A moment hierarchy for spins 1 on a polyhedron of 24 triangles and 4 quadrilaterals

All 18 sites have spin s = 1. H = Σ J Sᵢ·Sⱼ over 44 bonds:
J = 1 on the path 1–2–…–18, 1–5, 1–6, 1–7, 2–8, 2–17, 3–5, 3–14, 4–13, 4–14, 5–11, 5–13, 6–11, 7–9, 7–10, 7–11, 8–18, 9–18, 10–12, 10–15, 10–18, 11–13, 12–15, 13–15, 14–16, 14–17, 15–18, 16–18
It has 3.9×10⁸ states and 8 site symmetries. Enclose its ground-state energy E₀.

Bounds are rounded outwards (lower ones down, upper ones up). Gaps and percentages come from the printed bounds.

Luttinger–Tisza. As a matrix, J + diag(μ) ⪰ 0 for μ = 2.74 on {1,3,8,17}, 3.78 on {2}, 1.32 on {4,6,9,16}, 3.75 on {5,7,14,18}, 3.06 on {10,11,13,15} and 2.05 on {12}. Then H + ½Σ μSᵢ² is a sum of squares, and E₀ ≥ −½Σ μ s(s+1) = −½(4×2.74×2 + 3.78×2 + 4×1.32×2 + 4×3.75×2 + 4×3.06×2 + 2.05×2) ≥ −49.310. With s² instead, unentangled states have ⟨H⟩ ≥ −24.655.

Or split H into solvable pieces and their symmetry images, and add up the minima. S(A) sums the spins on the sites A:
  0.5 S₂·S(1,3,8,17) ≥ −0.5×1×(4 + 1) = −2.5
  0.5 S₁·S(2,5,7) ≥ −0.5×1×(3 + 1) = −2; likewise S₃·S(2,5,14), S₈·S(2,7,18) and S₁₇·S(2,14,18)
  0.25 S(1,5,6)² ≥ 0 [8 images]
  0.25 S(4,5,13)² ≥ 0 [8 images]
  0.25 S(5,11,13)² ≥ 0; likewise S(7,10,11)², S(10,15,18)² and S(13,14,15)²
  0.25 S(10,11,12)² ≥ 0; likewise S(10,12,15)², S(11,12,13)² and S(12,13,15)²
Pairs in several pieces get their full J: 2×0.5 = 1 on 1–2, 1–5, 1–6, 4–5, 4–13, 5–11, 10–11, 10–12 (and pairs equivalent by symmetry). Subtract the squares' s(s+1) terms, 18×2 = 36. So E₀ ≥ −2.5 − 4×2 − 36 = −46.5. Luttinger–Tisza's optimum would make 0.5 S₂·S(1,3,8,17) ≈ −3.8, below its minimum.

From above, couple spins of sizes a and b to c (a ⊗ b → c), step by step. In a coupled state Sᵢ acts as gᵢS(A) (projection theorem), with g = 1 at first. Joining A to B adds the energy K times the product S(A)·S(B), where K = Σ J gᵢgⱼ over the bonds between them:
  Align S(1,3,8,17) to 4: g = 1/4.
  Align S(4,9,11,15) to 4: g = 1/4.
  Align S(5,7,14,18) to 4: g = 1/4.
  Align S(6,10,13,16) to 4: g = 1/4.
  S(1,3,8,17) with S₂, 4 ⊗ 1 → 3: product (12 − 20 − 2)/2 = −5, K = 4×1×(1/4) = 1, energy −5; g scales by (20 − 5)/12 = 5/4 and −1/4.
  S(4,9,11,15) with S(6,10,13,16), 4 ⊗ 4 → 4: product (20 − 20 − 20)/2 = −10, K = 8×1×(1/4)×(1/4) = 0.5, energy −5; g scales by 1/2 and 1/2.
  S(4,6,9,10,11,13,15,16) with S₁₂, 4 ⊗ 1 → 3: product (12 − 20 − 2)/2 = −5, K = 4×1×(1/8) = 0.5, energy −2.5; g scales by (20 − 5)/12 = 5/4 and −1/4.
  S(1,2,3,8,17) with S(4,6,9…13,15,16), 3 ⊗ 3 → 6: product (42 − 12 − 12)/2 = 9, K = 4×1×(5/32)×(5/16) = 25/128, energy 225/128; g scales by 1/2 and 1/2.
  S(1,2,3,4,6,8…13,15,16,17) with S(5,7,14,18), 6 ⊗ 4 → 2: product (6 − 42 − 20)/2 = −28, K = 8×1×(5/32)×(1/4) + 16×1×(5/64)×(1/4) = 0.625, energy −17.5.
So E₀ ≤ −2×5 − 2.5 + 225/128 − 17.5 = −3615/128, with S = 2.

Matrix-product states of spin 1 keeping 10, 30, 100 and 300 multiplets (18 s) certify E₀ ≤ −29.295, −30.762, −31.131 and −31.188. From below, minimize ⟨H⟩ over moments that obey ⟨O†O⟩ ≥ 0 for O in a growing span of operators, and two commutator conditions that any ground state meets. Quadratics are Sᵢ·Sⱼ, Sᵢ×Sⱼ and the symmetric traceless tensors SᵢᵃSⱼᵇ (also with i = j). Gaps are relative to the best trial energy, −31.188:
  the identity and the 18 spins, which is Luttinger–Tisza with the best μ (32 moments, <0.1 s): E₀ ≥ −49.210, gap 58%
  + quadratics on the 44 bonds (497 moments, 0.3 s): E₀ ≥ −33.286, gap 6.7%
  + quadratics on 112 pairs within distance 2 (1599 moments, 3 s): E₀ ≥ −32.424, gap 4.0%
  + quadratics on all 153 pairs (1716 moments, 5 s): E₀ ≥ −32.234, gap 3.4%
  + ⟨[H, Sᵢ·Sⱼ×Sₖ]⟩ = 0 (1716 moments, 4 s): E₀ ≥ −32.214, gap 3.3%
  + ⟨[O†, [H, O]]⟩ ≥ 0 (1716 moments, 15 s): E₀ ≥ −32.120, gap 3.0%
So −1.7845 ≤ E₀/18 ≤ −1.7326. Entanglement gains at least −24.655 + 31.188 = 6.533, and the enclosure's width, 0.932, is 14% of that.

The quadratics gain 16.976 in reaching −32.234. That bound falls to −33.932 (10% of the gain lost) without Sᵢ·Sⱼ, falls to −39.945 (45% of the gain lost) without Sᵢ×Sⱼ and falls to −32.238 (under 1% of the gain lost) without the tensors.

Uncertified mean ⟨Sᵢ·Sⱼ⟩ in the last relaxation (trial state in brackets), for 49 of the 153 pairs:
  distance 1: −1.145 (−1.139) on 4 pairs like 1–2, −1.081 (−1.113) on 8 pairs like 1–5, −0.421 (−0.201) on 4 pairs like 1–6, −0.432 (−0.457) on 8 pairs like 4–5, −1.008 (−0.939) on 4 pairs like 4–13, −0.569 (−0.573) on 8 pairs like 5–11, −0.578 (−0.551) on 4 pairs like 10–11
  distance 2: 0.685 (0.711) on 4 pairs like 1–3
  distance 3: −0.840 (−0.839) on 4 pairs like 1–12
  distance 4: 0.804 (0.805) on 2–12
The pieces' gap of 49% arises as the trial state's unrounded correlations give 0.5 S₂·S(1,3,8,17) ≈ −2.28 against −2.5, 0.5 S₁·S(2,5,7) ≈ −1.68 against −2, 0.25 S(1,5,6)² ≈ 0.61 against 0, 0.25 S(4,5,13)² ≈ 0.52 against 0, 0.25 S(5,11,13)² ≈ 0.65 against 0 and 0.25 S(10,11,12)² ≈ 0.54 against 0.

With ⟨H⟩ at most the trial energy, quadratics and commutators certify that in any ground state ⟨Sᵢ·Sⱼ⟩, averaged over the 4 pairs like 1–6, is in [−1.096, 0.519], which leaves its sign open. Likewise S(S+1) ≤ 12.6, so the total spin is at most 3.